N-representability conditions along a potential curve: starting from 5 electrons in 5 orbitals of Co(CN)(NH₂)

We compare three geometries.
A. Co(CN)(NH₂), linear at the metal. It lies in the yz plane. Bond lengths in Å: C–N3 1.17.
B. Co(CN)(NH₂), linear at the metal, with its C–N3 bond stretched from 1.17 to 2.05 Å. It lies in the yz plane.
C. Co(CN)(NH₂), linear at the metal, with its C–N3 bond stretched from 1.17 to 3.05 Å. It lies in the yz plane.

We keep 5 electrons in 5 atom-centred combinations of ROHF/def2-SVP orbitals of the quartet, and freeze the other 44. They are 1 = sp(C→N3), 2 = sp(N3→C), 3 = dxz(Co), 4 = d(Co), 5 = d′(Co). At B, 2 = p(N3→C). At C, 1 = p(C→N3) and 2 = p(N3→C).

H = Σ h_pq E_pq + ½ Σ (pq|rs)(E_pq E_rs − δ_qr E_ps), where E_pq = a_p†a_q + b_p†b_q, and a and b annihilate up and down electrons. Our bounds are for this finite model, defined by these rounded integrals, with h_pq = h_qp, (pq|rs) = (qp|rs) = (rs|pq) and all others zero. Repulsion integrals under 2 were replaced by their mean field. All energies are in millihartree. H leaves out the nuclear repulsion and the frozen electrons' energy, which change with the geometry, so only the gaps can be compared between geometries. Each integral is given at A/B/C.
h11 = −1686/−1564/−1394, h22 = −1872/−1313/−1070, h33 = −2865/−2832/−2819, h44 = −2840/−2813/−2805, h55 = −2735/−2713/−2708, h12 = −855/−162/−54, h14 = −11/−34/−30, h15 = 12/39/34, h24 = 1/−29/−39, h25 = 0/29/39, h45 = −29/−26/−25
(11|11) = 812/664/581, (11|22) = 624/348/218, (11|33) = 246/260/272, (11|44) = 240/254/266, (11|55) = 240/254/266, (22|22) = 1033/753/642, (22|33) = 200/147/121, (22|44) = 194/145/120, (22|55) = 194/145/120, (33|33) = 955/948/946, (33|44) = 902/900/900, (33|55) = 858/859/861, (44|44) = 943/941/941, (44|55) = 849/854/857, (55|55) = 916/929/935
(12|12) = 19/8/5, (13|13) = 0/2/2, (34|34) = 23/22/22, (35|35) = 39/40/40, (45|45) = 42/42/42
(11|12) = 35/−8/−20, (11|14) = 0/9/10, (11|15) = −2/−9/−10, (11|24) = −4/0/2, (11|25) = 4/0/−2, (11|45) = −2/−2/−3, (22|12) = 19/−17/−20, (22|14) = 0/4/2, (22|15) = 0/−3/−2, (22|24) = −9/0/2, (22|25) = 10/0/−2, (33|12) = −6/0/4, (33|14) = −4/−2/−4, (33|15) = 4/0/2, (33|24) = 6/12/17, (33|25) = −7/−13/−17, (33|45) = 10/9/9, (44|12) = −6/0/4, (44|14) = −4/−3/−5, (44|15) = 4/2/3, (44|24) = 6/12/16, (44|25) = −6/−12/−16, (44|45) = 26/23/22, (55|12) = −6/0/4, (55|14) = −3/−2/−3, (55|15) = 5/3/5, (55|24) = 6/12/16, (55|25) = −6/−12/−16, (55|45) = 25/23/22
(23|35) = 0/−2/−2, (25|45) = 0/0/2, (34|35) = 8/7/6

We want one set of conditions that bounds the energy E of the lowest quartet well at all three geometries. Which are needed where? The variational 2-RDM (two-electron reduced density matrix) lower bound, or bootstrap, is a semidefinite program. Its unknowns are the one- and two-body moments (expectation values), and it minimizes ⟨H⟩ under conditions that the true state meets. The moments that it finds, the minimizer, need not be those of any state. They can be taken real, and averaged over spin rotations and the changes of orbitals' signs that leave H unchanged. For an open shell, averaging over rotations makes the program smaller but the bound weaker. We start with the sum rules ⟨N⟩ = 5, ⟨E_pq N⟩ = 5⟨E_pq⟩ and ⟨S²⟩ = 15/4, and with ⟨O†O⟩ ≥ 0 for every O that removes two electrons (the P condition), adds two (Q) or moves one (G). At each step we try further conditions, going on to larger ones, up to a limit, if none gains much. We shortlist them by their results, and from that list keep the cheapest that lowers the largest gap at least half as much as the best.

For orbital 1, say, α1 = a1†a1, β1 = b1†b1, α1′ = 1 − α1, n1 = E11, m1 = 2 − n1, q1 = n1 − 1, S1 is its spin, and s1 projects on single occupation. Numbers are computed in floating point unless they are called proved. Proved bounds are rounded outwards. Unproved energies and gains can be off by 1 in their last digit, as we round them so that they add up. Working uses the printed numbers, an expectation value given without working uses the unrounded moments, and a 0 may be a small number rounded.

The upper bounds come from trial states. Their main configurations are given as the number of electrons in each orbital, with their weights rounded down.
At A, the lowest quartet eigenvector is at −9099.078, with 11111 53.6%, 02111 28.9%, 20111 17.4%.
At B, the lowest quartet eigenvector is at −7382.254, with 11111 72.4%, 02111 15.9%, 20111 11.2%, 01112 0.12%, 01121 0.12%, 21110 0.05%.
At C, the lowest quartet eigenvector is at −6937.601, with 11111 90.3%, 02111 5.3%, 20111 2.3%, 01121 0.71%, 01112 0.59%, 11120 0.18%.

Step 1. P, Q and G leave gaps of 0.003, 0.249 and 3.991.

We look at B. We show a few of the moments, rounded, in units of 10⁻⁵. We mostly pick ones that differ a lot from the trial state's, or that a test below depends on.
moment | meaning | trial state | minimizer
S1·S3 | spin correlation of sp(C→N3) and dxz(Co) | −271 | 97
S1·S4 | spin correlation of sp(C→N3) and d(Co) | −983 | −2060
S1·S5 | spin correlation of sp(C→N3) and d′(Co) | −1009 | −2274
S2·S3 | spin correlation of p(N3→C) and dxz(Co) | 393 | 1347
S2·S5 | spin correlation of p(N3→C) and d′(Co) | 1044 | 1631
E41 | an electron from sp(C→N3) to d(Co) | 4386 | 4876
E51 | an electron from sp(C→N3) to d′(Co) | −4760 | −5261
Against the trial state, the minimizer changes the terms of H that move no electrons by −0.043. Among the others, it saves most on moving an electron from sp(C→N3) to d′(Co) (−0.393), then an electron from sp(C→N3) to d(Co) (−0.328).

To find the numbered tests, we scan thousands of simple inequalities at the minimizer, and pick a few that it breaks, favouring short ones with a large estimated gain.

(1) An odd number of electrons in sp(C→N3), p(N3→C) and dxz(Co) leaves a net spin. With Y = q1 + q2 + q3 and T = S1 + S2 − S3, Y + 2Tz is odd, so its square is at least 1, and averaging over rotations gives 3Y² + 4T² ≥ 3.
⟨Y²⟩ = ⟨3 − s1 − s2 − s3 + 2 q1q2 + 2 q1q3 + 2 q2q3⟩ = 300000 − 72597 − 72853 − 99984 + 2(−27038) + 2(20) + 2(−17) = 496
⟨T²⟩ = ⟨¾ s1 + ¾ s2 + ¾ s3 + 2 S1·S2 − 2 S1·S3 − 2 S2·S3⟩ = ¾(72597) + ¾(72853) + ¾(99984) + 2(−54258) − 2(97) − 2(1347) = 72671.5
⟨3Y² + 4T² − 3⟩ = 3(496) + 4(72671.5) − 300000 = −7826, which is impossible. The trial state gives 1851. Mixing in 7826/9677 ≈ 81% of the trial state would repair it, so alone it can close at most that much of the gap.

We look at C. The unit is now 10⁻⁴.
moment | meaning | trial state | minimizer
S1·S4 | spin correlation of p(C→N3) and d(Co) | −1476 | −2982
S1·S5 | spin correlation of p(C→N3) and d′(Co) | −1426 | −2957
E41 | an electron from p(C→N3) to d(Co) | 1098 | 1751
E51 | an electron from p(C→N3) to d′(Co) | −1083 | −1717
E14E51 | electrons from d(Co) to p(C→N3) and from p(C→N3) to d′(Co) | −611 | −2696
Against the trial state, the minimizer changes the terms of H that move no electrons by −0.56. Among the others, it saves most on moving an electron from p(C→N3) to d′(Co) (−4.91), then an electron from p(C→N3) to d(Co) (−4.82).

Erdahl's T1 condition is ⟨O†O + OO†⟩ ≥ 0 for any sum O of products of three annihilators. The three-body terms cancel.
(2) This tests the amplitude for moving an electron from d(Co) to d′(Co) with the T1 operators u = a1a2a4 and v = a1a2a5, writing (u,v) for ⟨u†v + vu†⟩.
(u,u) = ⟨α1α2α4 + α1′α2′α4′⟩ = ⟨¼ + ¼ q1q2 + ¼ q1q4 + ¼ q2q4 + ⅓ S1·S2 + ⅓ S1·S4 + ⅓ S2·S4⟩ = 2500 + ¼(−663) + ¼(−136) + ¼(−2) + ⅓(−5688) + ⅓(−2982) + ⅓(2093) ≈ 107
(v,v) = ⟨α1α2α5 + α1′α2′α5′⟩ = ⟨¼ + ¼ q1q2 + ¼ q1q5 + ¼ q2q5 + ⅓ S1·S2 + ⅓ S1·S5 + ⅓ S2·S5⟩ = 2500 + ¼(−663) + ¼(−109) + ¼(−7) + ⅓(−5688) + ⅓(−2957) + ⅓(2145) ≈ 139
(u,v) = ⟨−a5†a4 + a5†a4α1 + a5†a4α2⟩ = ⟨−⅙ E54 + ⅙ E54q1 + ⅙ E54q2 − ⅙ E14E51 − ⅙ E24E52⟩ = −⅙(−85) + ⅙(124) + ⅙(2) − ⅙(−2696) − ⅙(8) ≈ 483
For O = u − v, (O,O) = 107 + 139 − 2(483) = −720, which is impossible. The trial state gives 83.

T2 is like T1, but for products of a creator followed by two annihilators. T2′ extends T2 by letting each of its two squares add its own single annihilators, on any of the same orbitals, to O. Braces limit O to some orbitals. Three sets in braces give the orbitals for each of O's three factors. Doublet or quartet limits O to that spin.
A condition's cost is its number of Lagrange multipliers: one for an equation or inequality, and r(r + 1)/2 for each spin block with r rows, which makes 1000 for P, Q and G. Its gain is the rise in the bound when we add it and solve again.
To search for good orbitals for a type of condition, we estimate the gains of many choices at one geometry, solve with up to three of the most promising, and list the best at that geometry. Other candidates may just take the orbitals of a numbered test. In all we solve with 13 conditions, and list 7.
condition | cost | gain at A | gain at B | gain at C | largest gap
(1) alone | 1 | 0.001 | 0.012 | 0.000 | 3.991
quartet T2 on {1,2} | 3 | 0.000 | 0.000 | 0.000 | 3.991
quartet T1 on {1,2,4,5} | 10 | 0.002 | 0.113 | 1.253 | 2.738
T1 on {1}{2}{4,5} | 13 | 0.002 | 0.110 | 1.678 | 2.313
T1 on {1}{2}{2,4,5} | 18 | 0.002 | 0.176 | 2.069 | 1.922
(1) for every choice of orbitals | 30 | 0.001 | 0.012 | 0.000 | 3.991
T2′ on {3}†{1,5}{1,5} | 56 | 0.000 | 0.003 | 0.413 | 3.578
We keep quartet T1 on {1,2,4,5}, and the gaps become 0.001, 0.136 and 2.738.

Step 2. The largest gap is at C.
moment | meaning | trial state | minimizer
S1·S3 | spin correlation of p(C→N3) and dxz(Co) | −999 | 335
S1·S5 | spin correlation of p(C→N3) and d′(Co) | −1426 | −2132
S2·S3 | spin correlation of p(N3→C) and dxz(Co) | 1041 | 146
E41 | an electron from p(C→N3) to d(Co) | 1098 | 1336
E51 | an electron from p(C→N3) to d′(Co) | −1083 | −1311

(3) This tests the spins and occupations of p(C→N3), dxz(Co) and d′(Co) with the T2 operators u = a3†a1a5, v = b3†a1b5 and w = b3†b1a5.
(u,u) = ⟨α1α3′α5 + α1′α3α5′⟩ = ⟨¼ − ¼ q1q3 + ¼ q1q5 − ¼ q3q5 − ⅓ S1·S3 + ⅓ S1·S5 − ⅓ S3·S5⟩ = 844
(v,v) = ⟨α1β3′β5 + α1′β3β5′⟩ = ⟨¼ − ¼ q1q3 + ¼ q1q5 − ¼ q3q5 + ⅓ S1·S3 − ⅓ S1·S5 − ⅓ S3·S5⟩ = 2490
(w,w) = ⟨β1β3′α5 + β1′β3α5′⟩ = ⟨¼ − ¼ q1q3 + ¼ q1q5 − ¼ q3q5 − ⅓ S1·S3 − ⅓ S1·S5 + ⅓ S3·S5⟩ = 3896
(u,v) = ⟨a3†b5†b3a5⟩ = ⟨−⅔ S3·S5⟩ = −1630
(u,w) = ⟨a1†b3†b1a3⟩ = ⟨−⅔ S1·S3⟩ = −224
(v,w) = ⟨−a1†b5†b1a5⟩ = ⟨⅔ S1·S5⟩ = −1422
For O = 5u + 4v + w, (O,O) = 25(844) + 16(2490) + 3896 + 40(−1630) + 10(−224) + 8(−1422) = −13980, which is impossible. The trial state gives 4327.

We can ask that a few orbitals have a positive reduced density matrix, with only the electron numbers and spins that the other orbitals can complete. Its higher moments are new unknowns, shared with any other condition on those orbitals.
We solve with 8 conditions, and list 4.
condition | cost | gain at A | gain at B | gain at C | largest gap
T2 on {3}†{1}{5} | 4 | 0.000 | 0.000 | 0.322 | 2.416
quartet T2 on {1,2,5} | 45 | 0.000 | 0.009 | 0.012 | 2.726
density matrix of {1,3,5} | 49 | 0.001 | 0.010 | 0.594 | 2.144
quartet T1 | 55 | 0.000 | 0.000 | 0.000 | 2.738
We keep T2 on {3}†{1}{5}, and the gaps become 0.001, 0.136 and 2.416.

Step 3. The largest gap is at C.
moment | meaning | trial state | minimizer
q1q4 | excess electrons in p(C→N3) times excess electrons in d(Co) | −83 | −96
S2·S3 | spin correlation of p(N3→C) and dxz(Co) | 1041 | 77
S2·S4 | spin correlation of p(N3→C) and d(Co) | 1281 | 1779
E41 | an electron from p(C→N3) to d(Co) | 1098 | 1318
E14E51 | electrons from d(Co) to p(C→N3) and from p(C→N3) to d′(Co) | −611 | −1931

(4) This tests the amplitude for moving an electron from d(Co) to d′(Co) with the T1 operators u = a1a4b4, v = a1a5b5 and w = a1a4b5.
(u,u) = ⟨α1α4β4 + α1′α4′β4′⟩ = ⟨½ − ½ s4 + ½ q1q4⟩ = 17
(v,v) = ⟨α1α5β5 + α1′α5′β5′⟩ = ⟨½ − ½ s5 + ½ q1q5⟩ = 21
(w,w) = ⟨α1α4β5 + α1′α4′β5′⟩ = ⟨¼ + ¼ q1q4 + ¼ q1q5 + ¼ q4q5 + ⅓ S1·S4 − ⅓ S1·S5 − ⅓ S4·S5⟩ = 1559
(u,v) = ⟨a5†b5†b4a4⟩ = ⟨½ E54²⟩ = −11
(u,w) = ⟨−b5†b4 + b5†b4α1 + b5†b4α4⟩ = ⟨⅓ E54 − ½ E54m4 + ⅓ E54q1 + ⅙ E14E51⟩ = −320
(v,w) = ⟨−a5†a4 + a5†a4α1 + a5†a4β5⟩ = ⟨−⅓ E54 + ½ E54n5 + ⅙ E54q1 − ⅙ E14E51⟩ = 316
For O = 4u − 4v + w, (O,O) = 16(17) + 16(21) + 1559 − 32(−11) + 8(−320) − 8(316) = −2569, which is impossible. The trial state gives 838. So alone it can close at most 2569/3407 ≈ 75% of the gap.

(5) This tests the spins and occupations of p(C→N3), p(N3→C) and d(Co) with the T2 operators u = a4†a1a2, v = b4†a1b2 and w = b5†a1b2.
(u,u) = ⟨α1α2α4′ + α1′α2′α4⟩ = ⟨¼ + ¼ q1q2 − ¼ q1q4 − ¼ q2q4 + ⅓ S1·S2 − ⅓ S1·S4 − ⅓ S2·S4⟩ = 128
(v,v) = ⟨α1β2β4′ + α1′β2′β4⟩ = ⟨¼ + ¼ q1q2 − ¼ q1q4 − ¼ q2q4 − ⅓ S1·S2 + ⅓ S1·S4 − ⅓ S2·S4⟩ = 3361
(w,w) = ⟨α1β2β5′ + α1′β2′β5⟩ = ⟨¼ + ¼ q1q2 − ¼ q1q5 − ¼ q2q5 − ⅓ S1·S2 + ⅓ S1·S5 − ⅓ S2·S5⟩ = 3461
(u,v) = ⟨a2†b4†b2a4⟩ = ⟨−⅔ S2·S4⟩ = −1186
(u,w) = ⟨a2†b5†b2a4⟩ = ⟨⅙ E54 + ⅙ E54q2 + ⅓ E24E52⟩ = 257
(v,w) = ⟨b5†b4 − b5†b4α1 − b5†b4β2⟩ = ⟨−⅓ E54q1 − ⅙ E54q2 − ⅙ E14E51 + ⅙ E24E52⟩ = 424
For O = 7u + 2v − w, (O,O) = 49(128) + 4(3361) + 3461 + 28(−1186) − 14(257) − 4(424) = −15325, which is impossible. The trial state gives 5812. So alone it can close at most 15325/21137 ≈ 73% of the gap.

We solve with 11 conditions, and list 7.
condition | cost | gain at A | gain at B | gain at C | largest gap
(4) alone | 1 | 0.000 | 0.000 | 0.148 | 2.268
(5) alone | 1 | 0.000 | 0.000 | 0.065 | 2.351
T2 on {4,5}†{1}{2} | 13 | 0.000 | 0.000 | 0.481 | 1.935
T1 on {1}{2}{2,4,5} | 18 | 0.000 | 0.070 | 1.077 | 1.339
quartet T2 on {1,2,4} | 45 | 0.000 | 0.006 | 0.029 | 2.387
density matrix of {1,2,4} | 49 | 0.001 | 0.038 | 0.661 | 1.755
quartet T1 | 55 | 0.000 | 0.000 | 0.005 | 2.411
We keep T1 on {1}{2}{2,4,5}, and the gaps become 0.001, 0.066 and 1.339.

Step 4. The largest gap is at C.
moment | meaning | trial state | minimizer
S1·S2 | spin correlation of p(C→N3) and p(N3→C) | −6329 | −5835
S1·S4 | spin correlation of p(C→N3) and d(Co) | −1476 | −1961
E41 | an electron from p(C→N3) to d(Co) | 1098 | 1433
E21m1 | an electron from p(C→N3) to p(N3→C), times holes in p(C→N3) | 3038 | 2794
E14E51 | electrons from d(Co) to p(C→N3) and from p(C→N3) to d′(Co) | −611 | −2235

(6) This tests the amplitude for moving an electron from d(Co) to d′(Co) with the T2 operators u = a3†a1a4, v = b3†a1b4 and w = b3†b1a5.
(u,u) = ⟨α1α3′α4 + α1′α3α4′⟩ = ⟨¼ − ¼ q1q3 + ¼ q1q4 − ¼ q3q4 − ⅓ S1·S3 + ⅓ S1·S4 − ⅓ S3·S4⟩ = 1321
(v,v) = ⟨α1β3′β4 + α1′β3β4′⟩ = ⟨¼ − ¼ q1q3 + ¼ q1q4 − ¼ q3q4 + ⅓ S1·S3 − ⅓ S1·S4 − ⅓ S3·S4⟩ = 1986
(w,w) = ⟨β1β3′α5 + β1′β3α5′⟩ = ⟨¼ − ¼ q1q3 + ¼ q1q5 − ¼ q3q5 − ⅓ S1·S3 − ⅓ S1·S5 + ⅓ S3·S5⟩ = 4160
(u,v) = ⟨a3†b4†b3a4⟩ = ⟨−⅔ S3·S4⟩ = −1638
(u,w) = 0
(v,w) = ⟨−a5†b1†b4a1⟩ = ⟨−⅙ E54 − ⅙ E54q1 − ⅓ E14E51⟩ = 735
For O = 10u + 9v − w, (O,O) = 100(1321) + 81(1986) + 4160 + 180(−1638) − 20(0) − 18(735) = −10944, which is impossible. The trial state gives 3221.

(7) This tests the amplitude for moving an electron from p(C→N3) to p(N3→C) with the T1 operators u = a1a2b2 and v = a1b1a2.
(u,u) = ⟨α1α2β2 + α1′α2′β2′⟩ = ⟨½ − ½ s2 + ½ q1q2⟩ = 5000 − ½(9263) + ½(−733) = 2
(v,v) = ⟨α1β1α2 + α1′β1′α2′⟩ = ⟨½ − ½ s1 + ½ q1q2⟩ = 5000 − ½(9072) + ½(−733) = 97.5
(u,v) = ⟨b2†b1 − b2†b1α1 − b2†b1α2⟩ = ⟨−½ E21n2 + ½ E21m1⟩ = −½(2925) + ½(2794) = −65.5
For O = 2u + v, (O,O) = 4(2) + 97.5 + 4(−65.5) = −156.5, which is impossible. The trial state gives 83.

We solve with 18 conditions, and list 9.
condition | cost | gain at A | gain at B | gain at C | largest gap
(6) with any coefficients | 6 | 0.000 | 0.000 | 0.133 | 1.206
density matrix of {1,2} | 13 | 0.000 | 0.001 | 0.251 | 1.088
(7) for every choice of orbitals | 20 | 0.000 | 0.000 | 0.108 | 1.231
T1 on {1,4,5} | 37 | 0.000 | 0.001 | 0.348 | 0.991
quartet T2 on {1,2,3} | 45 | 0.000 | 0.000 | 0.000 | 1.339
quartet T1 | 55 | 0.000 | 0.000 | 0.000 | 1.339
T2′ on {4,5}†{1}{4} | 58 | 0.000 | 0.000 | 0.163 | 1.176
density matrix of {1,2,4,5} | 141 | 0.001 | 0.031 | 1.076 | 0.263
T2′ on {3}†{1,5}{1,4,5} | 142 | 0.000 | 0.003 | 0.304 | 1.035
We keep the density matrix of {1,2,4,5}, and the gaps become 0.000, 0.035 and 0.263.

The non-parallelity error, the largest gap less the smallest, has gone from 3.988 to 0.263. For comparison, P, Q and G would leave 0.000, 0.009 and 0.036 with all of T1 at a cost of 875, or 0.000, 0.000 and 0.010 with all of T2′ at a cost of 10455.

For the member of the multiplet with Sz = S, which S₊ annihilates, instead of the average over rotations, P, Q and G alone would cost 2795 and leave an energy gap of 0.000 at A, 0.000 at B and 0.000 at C.

For the conditions that we kept, the Lagrange multipliers write H as a constant plus terms with nonnegative expectation values (a sum-of-squares certificate, too long to print). Rounding them and the trial states, checking in exact arithmetic and rounding the result outwards proves −9099.079 ≤ E(A) ≤ −9099.078, −7382.290 ≤ E(B) ≤ −7382.254 and −6937.865 ≤ E(C) ≤ −6937.600.
Evaluating the certificate in the trial state shows where the remaining gap at C is, rounded so as to add up: 0.027 in P, 0.003 in Q, 0.107 in G, 0.042 in T2 on {3}†{1}{5} and 0.084 in the density matrix of {1,2,4,5}. The other conditions have under 0.001 each.